Cutting an acyclic C₁₄H₁₆ hydrocarbon into fragments: lower bounds in the extended Hubbard model

The molecule is C₁₄H₁₆, with the SMILES C=CC=CC=CC(C=C)=C(C=C)C=C. Its 14 carbons, numbered in that order, have one π orbital each, and the 13 bonds are 1–2–…–9, 10–11–12, 13–14, 7–10 and 10–13. The Hamiltonian is H = −t Σ hᵢⱼ + U Σ nᵢ↑nᵢ↓ + V Σ (nᵢ − 1)(nⱼ − 1), where hᵢⱼ = Σσ (c†ᵢσ cⱼσ + h.c.) hops along a bond. Here t = 1, U = 6 and V = 1 on the bonds, so energies are in units of t.

We bound E₀, the lowest energy of this finite lattice model with 14 π electrons, using interacting pieces of at most six atoms.

Bounds are rounded outwards (lower ones down, upper ones up). Gaps and percentages come from the printed numbers.

From above, the best determinant found, which breaks spin symmetry with |n↑ − n↓| up to 0.92, gives −4.945 and a matrix-product state of bond dimension 200 gives E₀ ≤ −6.417, with a hopping energy of −11.3. For a lower bound, put xᵢ = nᵢ − 1 and qᵢ = xᵢ²/2. Since Σxᵢ = 0, the on-site terms equal 6Σqᵢ. If H is cut into pieces, E₀ is at least the sum of their lowest eigenvalues, each taken over all electron numbers N and spins S (Anderson's bound).

Start with the bonds. Each term is shared equally among those of the 13 pieces that contain it. Like pieces share a row.

piece | how many | N, S | energy ≥
−h₁₂ + 6q₁ + 3q₂ + x₁x₂ | 4 | 2, 0 | −0.907537
−h₂₃ + 3(q₂ + q₃) + x₂x₃ | 4 | 2, 0 | −1.236068
−h₆₇ + 3q₆ + 2q₇ + x₆x₇ | 4 | 2, 0 | −1.386001
−h₇,₁₀ + 2(q₇ + q₁₀) + x₇x₁₀ | 1 | 2, 0 | −1.561553

So E₀ ≥ −4×0.907537 − 4×1.236068 − 4×1.386001 − 1.561553 = −15.679977. The pieces' ground states disagree: ⟨q₈⟩ is 0.085 in {8, 9} but 0.162 in {7, 8} (the symmetry-averaged trial state has 0.074). Moving a little of a term to the piece where it contributes the higher energy raises the sum.

The next table tunes the shares, then adds a free-electron piece that spans the whole graph (its minimum is −Σ|one-electron levels|), and then lets overlapping pieces trade terms Sᵢ·Sⱼ, xᵢxⱼ and longer hops that cancel in the sum. A piece that lies inside a larger one is dropped.

pieces | how many | atoms in each | equal | tuned | free piece | trades | gap/hopping energy | seconds
bonds | 13 | 2 | −15.68 | −15.27 | −12.72 | −12.72 | 56% | 2.3
stars (an atom and its neighbours) | 10 | 3–4 | −9.07 | −7.39 | −7.39 | −7.36 | 8.3% | 4.1
connected triples | 14 | 3 | −9.83 | −7.98 | −7.98 | −7.94 | 13% | 4.6
connected sets of four | 18 | 4 | −9.77 | −7.19 | −7.19 | −7.10 | 6.0% | 13
bonds with all their neighbours | 9 | 4–6 | −9.16 | −7.01 | −7.01 | −6.93 | 4.5% | 19

For the bonds with all their neighbours, the three steps remove 78%, 0% and 3% of the equal shares' gap.

Here is a whole certificate on the bonds with all their neighbours, with the shares from the column “tuned” rounded. Copies are images under the symmetry (11↔13, 12↔14). A piece's slack is its mean in the symmetry-averaged trial state less its bound.

piece | copies | N, S | energy ≥ | slack
−(h₁₂ + h₂₃) − 0.39h₃₄ + 6q₁ + 5.92q₂ + 4.14q₃ − 0.34q₄ + x₁x₂ + 0.52x₂x₃ + 0.11x₃x₄ | 1 | 4, 0 | −1.334 | 0.049
−0.22h₃₄ − 0.19h₄₅ + 0.08q₂ + 1.06q₃ + 1.35q₄ + 0.03q₅ + 0.48x₂x₃ + 0.2x₃x₄ − 0.26x₄x₅ | 1 | 3, 1/2 or 5, 1/2 | −0.234 | 0.034
−0.39h₃₄ − 0.59h₄₅ − 0.26h₅₆ + 0.8q₃ + 4.46q₄ + 2.59q₅ − 0.21q₆ + 0.69x₃x₄ + 0.64x₄x₅ − 0.1x₅x₆ | 1 | 3, 1/2 or 5, 1/2 | −0.694 | 0.099
−0.22h₄₅ − 0.55h₅₆ − 0.29h₆₇ + 0.53q₄ + 3.07q₅ + 3.1q₆ − 0.15q₇ + 0.62x₄x₅ + 0.56x₅x₆ − 0.11x₆x₇ | 1 | 4, 0 | −0.591 | 0.090
−0.19h₅₆ − 0.46h₆₇ − 0.13h₇₈ − 0.25h₇,₁₀ + 0.31q₅ + 2.74q₆ + 2.34q₇ + 0.02q₈ + 0.21q₁₀ + 0.54x₅x₆ + 0.23x₆x₇ + 0.4x₇x₈ + 0.06x₇x₁₀ | 1 | 5, 1/2 | −0.533 | 0.102
−0.25h₆₇ − 0.87h₇₈ − 0.3h₇,₁₀ − h₈₉ + 0.37q₆ + 3.83q₇ + 5.98q₈ + 6q₉ − 0.02q₁₀ + 0.88x₆x₇ + 0.59x₇x₈ + 0.42x₇x₁₀ + x₈x₉ | 1 | 4, 0 or 6, 0 | −1.274 | 0.089
−0.01h₇,₁₀ + 0.04q₇ + 0.03q₁₀ + 0.01(x₇x₈ + x₁₀x₁₁ + x₁₀x₁₃) | 1 | 4, 0 or 6, 0 | −0.014 | 0.010
−0.22h₇,₁₀ − 0.86h₁₀,₁₁ − 0.14h₁₀,₁₃ − h₁₁,₁₂ − 0.03q₇ + 2.89q₁₀ + 5.77q₁₁ + 6q₁₂ + 0.23q₁₃ + 0.26x₇x₁₀ + 0.23x₁₀x₁₁ + 0.76x₁₀x₁₃ + x₁₁x₁₂ | 2 | 4, 0 or 6, 0 | −1.178 | 0.070

So E₀ ≥ −1.334 − 0.234 − 0.694 − 0.591 − 0.533 − 1.274 − 0.014 − 2×1.178 = −7.030. The slacks of all copies add up to 0.613, which is this certificate's gap, and 23% of that lies in the piece on {7, 10, 11, 12, 13} and its image. The best entry in the table of all the cuts gives −6.93 ≤ E₀ ≤ −6.417.